A Landau-level droplet of nine spin-polarized fermions at L = 71 with Gaussian repulsion: bounds from smaller clusters

Nine spin-polarized fermions in the plane are restricted to one Landau level, with orbitals of angular momentum 0, 1, 2, … and total angular momentum L = 71, which leaves 6,615 states. A pair of relative angular momentum m (odd) has the energy V_m = (1/2)^m, as for a Gaussian potential in the lowest level. Bound the least interaction energy E.

Bounds are rounded outwards (lower ones down, upper ones up), the certificate's constant down, and the first term of each S(x) up. Gaps come from the printed numbers.

The energy is Σ V_m n_m, where n_m ≥ 0 is the mean number of pairs with that m, so conditions on the n_m bound it from below. The m of the 36 pairs sum to 9/2 times the part of L that isn't in the centre of mass, so Σ m n_m ≤ 9·71/2 = 319.5, a mean m ≤ 71/8. The optimum, on the convex hull of V_m, is n₇ = 2.25 and n₉ = 33.75, with V₇ = 1/128 and V₉ = 1/512, so E ≥ 2.25·(1/128) + 33.75·(1/512) → 0.08.

The guiding-centre structure factor at wave number √x is a mean square. Averaged over directions, that says S(x) = 4.5 exp(x/2) + Σ n_m L_m(x) ≥ 0, with Laguerre's L_m. With the first term rounded up, that optimum has S(0.4) ≈ 5.5 + 2.25·(−0.458) + 33.75·(−0.492) ≈ −12.1. Imposing it at 19 points up to x = 5 gives 1.79, at n₃ ≈ 12.86, n₅ ≈ 5.94, n₁₁ ≈ 9.65, n₁₃ ≈ 1.68 and n₂₁ ≈ 5.87 (rounded afterwards). The rounded certificate is V_m ≥ 0.2276 − 0.01257 m + 0.1946 L_m(0.4) + 0.1246 L_m(0.5) + 0.07209 L_m(1.2) for m = 1, 3, …, 71, so E ≥ 36·0.2276 − 0.01257·319.5 − 0.1946·5.5 − 0.1246·5.78 − 0.07209·8.2 ≥ 1.79.

Clusters give another bound. Let e_k(M) be the least energy of k particles with angular momentum M. Any k of the nine have the same energy per pair as the whole, and a mean internal M ≤ 71(k − 1)/8, so the lower convex hull of e_k over all M ≤ 71 bounds that energy. Only M near the mean are listed, but the hull also takes in the others, bounded by diagonalization or by the hull for k − 1.
k = 3, mean M ≤ 71/4: for M = 13 to 22, e₃ ≥ 0.0885, 0.0885, 0.0354, 0.0354, 0.0354, 0.0145, 0.0145, 0.0145, 0.0058, 0.0058. The hull rests on M = 15 and 18, so E ≥ (36/3)·[(1/12)·0.0354 + (11/12)·0.0145] ≥ 0.19.
k = 4, mean M ≤ 213/8: for M = 22 to 31, e₄ ≥ 0.1796, 0.1796, 0.1768, 0.1768, 0.0975, 0.0975, 0.0971, 0.0971, 0.0526, 0.0526. The hull rests on M = 26 and 30, so E ≥ (36/6)·[(27/32)·0.0975 + (5/32)·0.0526] ≥ 0.54.

From above, the best single configuration, in the orbitals 0, 1, 7, 8, 9, 10, 11, 12, 13, has n₁, n₃, …, n₁₅ ≈ 4.31, 6.02, 5.53, 4.55, 3.18, 1.96, 1.69, 2.00 and, from all its unrounded n_m, E ≤ 3.13. Diagonalization gives 2.74, 8.28, 5.30, 3.59, 3.12, 2.75, 2.34, 1.92 and E ≤ 2.61.
bound | largest matrix | E ≥ | gap/2.61 | time
pairs | 1 | 0.08 | 97% | –
pairs and S(x) | 1 | 1.79 | 31% | 0.1 s
k = 3 | 40 | 0.19 | 93% | 10 ms
k = 4 | 297 | 0.54 | 79% | 90 ms

For L = 68 to 73, the best of these methods, rerun at each L, put E in [1.96, 2.94], [1.91, 2.85], [1.85, 2.80], [1.79, 2.61], [1.74, 2.61], [1.68, 2.54].